Consistent marginals for the spin-(½, 1) XX bond-alternating chain with single-ion anisotropy

Each cell n ∈ ℤ has spins aₙ and bₙ of lengths ½ and 1 (ħ = 1), and

H = Σₙ [aˣₙbˣₙ + aʸₙbʸₙ + 0.25 (bˣₙaˣₙ₊₁ + bʸₙaʸₙ₊₁) + (bᶻₙ)²].

Bound the ground-state energy per cell, e, by requiring a cluster's density matrix to look translation invariant.

Gaps and percentages come from the printed, rounded numbers, unless stated otherwise.

On the consecutive sites a₁, b₁, a₂, b₂, a₃, b₃ (written a₁…b₃), sharing each term equally among its copies gives

K = (1/3) [aˣ₁bˣ₁ + aʸ₁bʸ₁ + aˣ₂bˣ₂ + aʸ₂bʸ₂ + aˣ₃bˣ₃ + aʸ₃bʸ₃ + (bᶻ₁)² + (bᶻ₂)² + (bᶻ₃)²] + (1/8) (bˣ₁aˣ₂ + bʸ₁aʸ₂ + bˣ₂aˣ₃ + bʸ₂aʸ₃),

whose translates add up to H. The lowest sectors of K begin at −0.46150 for total Sᶻ = ±½ (48 states), −0.390 for ±3/2 (35) and 0.024 for ±5/2 (18). So e ≥ −0.46150 (bounds are verified and rounded outwards). Averaged over translations, the true state has the same reduced density matrix (marginal) on a₁…b₂ and a₂…b₃, and minimizing ⟨K⟩ under that condition raises the bound to −0.45765. To see what matters, each row below requires one more operator to have the same mean on all its copies in the cluster. Each was picked for its gain and simplicity, from up to 13 tried at that step.

operator | copies' means in the previous optimal density matrix | e ≥ | part of the full gain so far | lost if only this row is dropped (from unrounded values)
(bᶻₙ)² | 0.250, 0.230, 0.186 | −0.45952 | 51% | 31%
aˣₙbˣₙ + aʸₙbʸₙ | −0.581, −0.568, −0.583 | −0.45808 | 89% | 18%
{aₙ₊₁·bₙ, bₙ·bₙ₊₁} (anticommutator) | −1.133, −1.139 | −0.45807 | 89% | 0.5%
{aₙ·bₙ, bₙ·aₙ₊₁} (anticommutator) | 0.900, 0.909 | −0.45807 | 89% | 6%
{bₙ·bₙ₊₁, bₙ₊₁·aₙ₊₁} (anticommutator) | −1.093, −1.077 | −0.45797 | 92% | 6%
{aₙ·bₙ₊₁, bₙ₊₁·aₙ₊₁} (anticommutator) | 0.782, 0.797 | −0.45788 | 94% | 3%
aᶻₙaᶻₙ₊₁ | −0.033, −0.038 | −0.45780 | 96% | 2%

The multipliers of these conditions add terms that cancel between translates. Rounded, they give the certificate

K′ = −0.004 (aˣ₁bˣ₁ + aʸ₁bʸ₁) + 0.94 (aˣ₂bˣ₂ + aʸ₂bʸ₂) + 0.064 (aˣ₃bˣ₃ + aʸ₃bʸ₃) + 0.125 (bˣ₁aˣ₂ + bʸ₁aʸ₂) + 0.125 (bˣ₂aˣ₃ + bʸ₂aʸ₃) + 0.004 (bᶻ₁)² + 0.939 (bᶻ₂)² + 0.057 (bᶻ₃)² − 0.005 {a₂·b₁, b₁·b₂} + 0.005 {a₃·b₂, b₂·b₃} − 0.019 {a₁·b₁, b₁·a₂} + 0.019 {a₂·b₂, b₂·a₃} − 0.039 {b₁·b₂, b₂·a₂} + 0.039 {b₂·b₃, b₃·a₃} − 0.012 {a₁·b₂, b₂·a₂} + 0.012 {a₂·b₃, b₃·a₃} + 0.033 aᶻ₁aᶻ₂ − 0.033 aᶻ₂aᶻ₃.

The lowest sectors of K′ begin at −0.45782 for total Sᶻ = ±½, −0.452 for ±3/2 and −0.378 for ±5/2. So e ≥ −0.45782. The last row's −0.45780 uses the multipliers before rounding, and the full −0.45765 uses all the conditions, in separate certificates.

Matrix-product states of bond dimension χ give e ≤ −0.439 (χ = 2), −0.4484 (χ = 4), −0.4494 (χ = 8) and −0.4496 (χ = 16 to 32). The best product state found has −0.3004, so the correlation energy is about 0.1492. The table's three lower bounds impose no condition, equal means for the terms of H, and equal marginals. The gap from the third to −0.4496 is given relative to the correlation energy.

best cluster tried of each length | states | no condition | terms of H | marginals | gap | time
b₁a₂b₂ | 18 | −0.537 | −0.485 | −0.485 | 24% | 0.04 s
a₁…b₂ | 36 | −0.494 | −0.485 | −0.485 | 24% | 0.06 s
a₁…a₃ | 72 | −0.468 | −0.465 | −0.465 | 10% | 0.1 s
a₁…b₃ | 216 | −0.46150 | −0.45808 | −0.45765 | 5.4% | 0.2 s
b₁…b₄ | 648 | −0.497 | −0.4576 | −0.4573 | 5.2% | 1 s

Hence −0.4573 ≤ e ≤ −0.4496. The lower bound comes from the marginals on b₁…b₄, by a separate certificate that is not printed. On b₁…b₄, operators outside H close 4% of the gap left at −0.4576.

uncertified mean | optimum on 6 spins | on 7 | trial state
aˣₙbˣₙ + aʸₙbʸₙ | −0.578 | −0.578 | −0.577
bˣₙaˣₙ₊₁ + bʸₙaʸₙ₊₁ | −0.408 | −0.404 | −0.376
(bᶻₙ)² | 0.223 | 0.222 | 0.222
{aₙ₊₁·bₙ, bₙ·bₙ₊₁} | −1.127 | −1.126 | −1.119
{aₙ·bₙ, bₙ·aₙ₊₁} | 0.906 | 0.899 | 0.807
{bₙ·bₙ₊₁, bₙ₊₁·aₙ₊₁} | −1.087 | −1.080 | −1.003
{aₙ·bₙ₊₁, bₙ₊₁·aₙ₊₁} | 0.791 | 0.790 | 0.704
aᶻₙaᶻₙ₊₁ | −0.035 | −0.035 | −0.028

The optimum has entropy 1.01 bits on a₁…b₃ but 1.24 on a₁…b₂, a drop that no translation-invariant state can have. On b₁…b₄ the drop is 0.48 bits.

With coefficient g on O = (bᶻₙ)², equal marginals within a₁…b₃ and freshly optimized trial states with χ ≤ 16 give:

g | e ≥ | e ≤ | product state | gap | ⟨O⟩ at the optimum | in the trial state
0.25 | −0.6824 | −0.6747 | −0.5124 | 4.7% | 0.392 | 0.395
0.5 | −0.5930 | −0.5848 | −0.4231 | 5.1% | 0.325 | 0.326
1 | −0.45765 | −0.4496 | −0.3004 | 5.4% | 0.223 | 0.222
1.5 | −0.3647 | −0.3573 | −0.2263 | 5.6% | 0.154 | 0.153
2 | −0.2994 | −0.2928 | −0.1792 | 5.8% | 0.110 | 0.108